Building a superpotential for the field of an exponential charge, one function at a time

In the continuum in three dimensions, H = −½∇² + V(r) in atomic units, with V(r) = −1/r + (1/r + 1)e^(−2r). Bound the lowest level E with ℓ = 0 and with ℓ = 1 by factorizing H. Errors are relative to the binding energy.

Bounds are rounded outwards (lower ones down, upper ones up). Errors come from the printed numbers, unless stated otherwise.

For ℓ = 0 and any φ(r), let A = d/dr − 1/r + φ. On reduced radial functions H = ½A†A + L, where L = V + ½(φ′ + 2φ/r − φ²), so E ≥ inf L (Barta), as A†A ≥ 0. If the solution of Au = 0 has a finite norm and energy, it gives the upper bound ⟨L⟩. Maximizing inf L is a convex problem. Of 27 candidate terms, each step adds the one that does best and can be rounded and proved in interval arithmetic, with near ties going to the shorter formula. A few of the others, picked by rank, are compared with it, using unrounded and uncertified optima. The tables give each step's bounds, L at a few radii, and the time to round and prove the lower bound. Errors are measured from the middle of the node count's interval.

1. Alone, r/(4 + r²) leaves an error of 19%. Using r e^(−0.5r) instead would make it about the same, and using r/√(0.25 + r²) instead would make it about the same. With φ = 2r/(4 + r²), L = −1/r + 3/(4 + r²) − 4r²/(4 + r²)² + e^(−2r)/r + e^(−2r) ≥ −0.348, tightest at r ≈ 2.0. Here u = r (4 + r²)⁻¹.
2. Adding r e^(−0.1r) removes 88% of the error. That gain would be 97% as large with r e^(−0.01r²), under 1% with 1/√r and under 1% with a constant. With φ = 1.224r/(4 + r²) + 0.1617r e^(−0.1r), L = −1/r + 0.24255e^(−0.1r) − 0.008085r e^(−0.1r) − 0.013073445r²e^(−0.2r) + 1.836/(4 + r²) − 0.1979208r²e^(−0.1r)/(4 + r²) − 1.973088r²/(4 + r²)² + e^(−2r)/r + e^(−2r) ≥ −0.2993, tightest at r ≈ 0.050, 2.5 and 7.0.
3. Adding r e^(−0.5r) removes 89% of the error. That gain would be 60% as large with r e^(−4r²), 55% with a constant and 53% with r/√(0.25 + r²). With φ = 0.5r/(4 + r²) + 0.171r e^(−0.1r) + 0.2035r e^(−0.5r), φ′ = 0.5/(4 + r²) − r²/(4 + r²)² + 0.0171(10 − r)e^(−0.1r) + 0.10175(2 − r)e^(−0.5r) and L ≥ −0.29343, tightest at r ≈ 0.61 and 2.7.
4. Adding r/√(4 + r²) removes 67% of the error. That gain would be 94% as large with r/(100 + r²). With φ = 0.5r/(4 + r²) + 0.19r e^(−0.1r) + 0.2275r e^(−0.5r) − 0.0696r/√(4 + r²), φ′ = 0.5/(4 + r²) − r²/(4 + r²)² + 0.019(10 − r)e^(−0.1r) + 0.11375(2 − r)e^(−0.5r) − 0.2784/(4 + r²)^(3/2) and L ≥ −0.29296, tightest at r ≈ 0.85, 2.2 and 4.5.
5. Adding r e^(−4r²) removes 55% of the error. That gain would be 69% as large with r/(0.25 + r²). With φ = 0.49r/(4 + r²) + 0.1875r e^(−0.1r) + 0.2261r e^(−0.5r) − 0.05938r/√(4 + r²) − 0.008r e^(−4r²), φ′ = −0.49(2 + r)(r − 2)/(4 + r²)² + 0.01875(10 − r)e^(−0.1r) + 0.11305(2 − r)e^(−0.5r) − 0.23752/(4 + r²)^(3/2) + 0.008(8r² − 1)e^(−4r²) and L ≥ −0.29283, tightest at r ≈ 0.52, 1.1, 2.1 and 4.3.

A validated node count gives −0.292725 < E < −0.292724.
step | lower | error | upper | error | L(0.4) | L(1.2) | L(2.3) | L(3.8) | L(7) | time
1 | −0.348 | 19% | −0.209 | 29% | −0.243 | −0.310 | −0.343 | −0.270 | −0.156 | 10 ms
2 | −0.2993 | 2.2% | u ∉ L² | – | −0.2836 | −0.2803 | −0.2989 | −0.2962 | −0.2991 | 50 ms
3 | −0.29343 | 0.24% | u ∉ L² | – | −0.29155 | −0.29193 | −0.29331 | −0.29299 | −0.28874 | 70 ms
4 | −0.29296 | 0.080% | u ∉ L² | – | −0.28783 | −0.29277 | −0.29293 | −0.29290 | −0.29096 | 0.1 s
5 | −0.29283 | 0.036% | u ∉ L² | – | −0.29233 | −0.29281 | −0.29282 | −0.29280 | −0.29068 | 0.2 s

Refitting without one term multiplies the final unrounded error by 18 (r/(4 + r²)), 67 (r e^(−0.1r)), 28 (r e^(−0.5r)), 6.3 (r/√(4 + r²)) and 2.2 (r e^(−4r²)). At step 5 the dual optimum (uncertified), the lowest-energy distribution that these terms can't rule out, puts probabilities 0.049, 0.177, 0.482 and 0.292 at r ≈ 0.526, 1.13, 2.12 and 4.19. Its ⟨r⟩ ≈ 2.47 and ⟨V⟩ ≈ −0.452 compare with the true 2.48 and −0.453.

For ℓ = 1, L = V + ½(φ′ + 4φ/r − φ²).

1. Alone, r/√(1 + r²) leaves an error of 1.8%. Using a constant instead would make it 2.5 times as large, and using 1/(20 + r) instead would make it 7.3 times as large. With φ = 0.49r/√(1 + r²), L = −1/r + 1.225/√(1 + r²) − 0.12005r²/(1 + r²) − 0.245r²/(1 + r²)^(3/2) + e^(−2r)/r + e^(−2r) ≥ −0.1214, tightest at r ≈ 4.2. Here u = r² exp(−0.49√(1 + r²)).
2. Adding r e^(−r) removes 62% of the error. That gain would be 48% as large with r/(25 + r²). With φ = 0.4857r/√(1 + r²) − 0.08r e^(−r), L = −1/r + 1.21425/√(1 + r²) − 0.117952245r²/(1 + r²) − 0.24285r²/(1 + r²)^(3/2) − 0.2e^(−r) + 0.04r e^(−r) + 0.038856r²e^(−r)/√(1 + r²) + e^(−2r)/r + e^(−2r) − 0.0032r²e^(−2r) ≥ −0.12007, tightest at r ≈ 2.6 and 7.2. Here u = r² exp(−0.4857√(1 + r²) − 0.08e^(−r) − 0.08r e^(−r)).
3. Adding r e^(−r²) removes 12% of the error. That gain would be 72% as large with r/√(25 + r²). With φ = 0.4853r/√(1 + r²) − 0.09r e^(−r) − 0.04r e^(−r²), φ′ = 0.4853/(1 + r²)^(3/2) + 0.09(r − 1)e^(−r) + 0.04(2r² − 1)e^(−r²) and L ≥ −0.11997, tightest at r ≈ 2.6 and 7.3.

A validated node count gives −0.1192389 < E < −0.1192388.
step | lower | error | upper | error | L(1) | L(3) | L(5) | L(7.7) | L(10) | time
1 | −0.1214 | 1.8% | −0.11906 | 0.15% | −0.0098 | −0.1204 | −0.1213 | −0.1212 | −0.1211 | 20 ms
2 | −0.12007 | 0.70% | −0.119216 | 0.019% | −0.0647 | −0.11987 | −0.11974 | −0.12006 | −0.11986 | 60 ms
3 | −0.11997 | 0.61% | −0.119228 | 0.0091% | −0.0891 | −0.11975 | −0.11956 | −0.11995 | −0.11974 | 0.1 s

At step 2 the dual optimum (uncertified), the lowest-energy distribution that these terms can't rule out, puts probabilities 0.38 and 0.62 at r ≈ 2.6 and 7.3. Its ⟨r⟩ ≈ 5.51 and ⟨V⟩ ≈ −0.228 compare with the true 5.33 and −0.226.

These factorizations alone put the excitation energy between 0.089 and 0.174.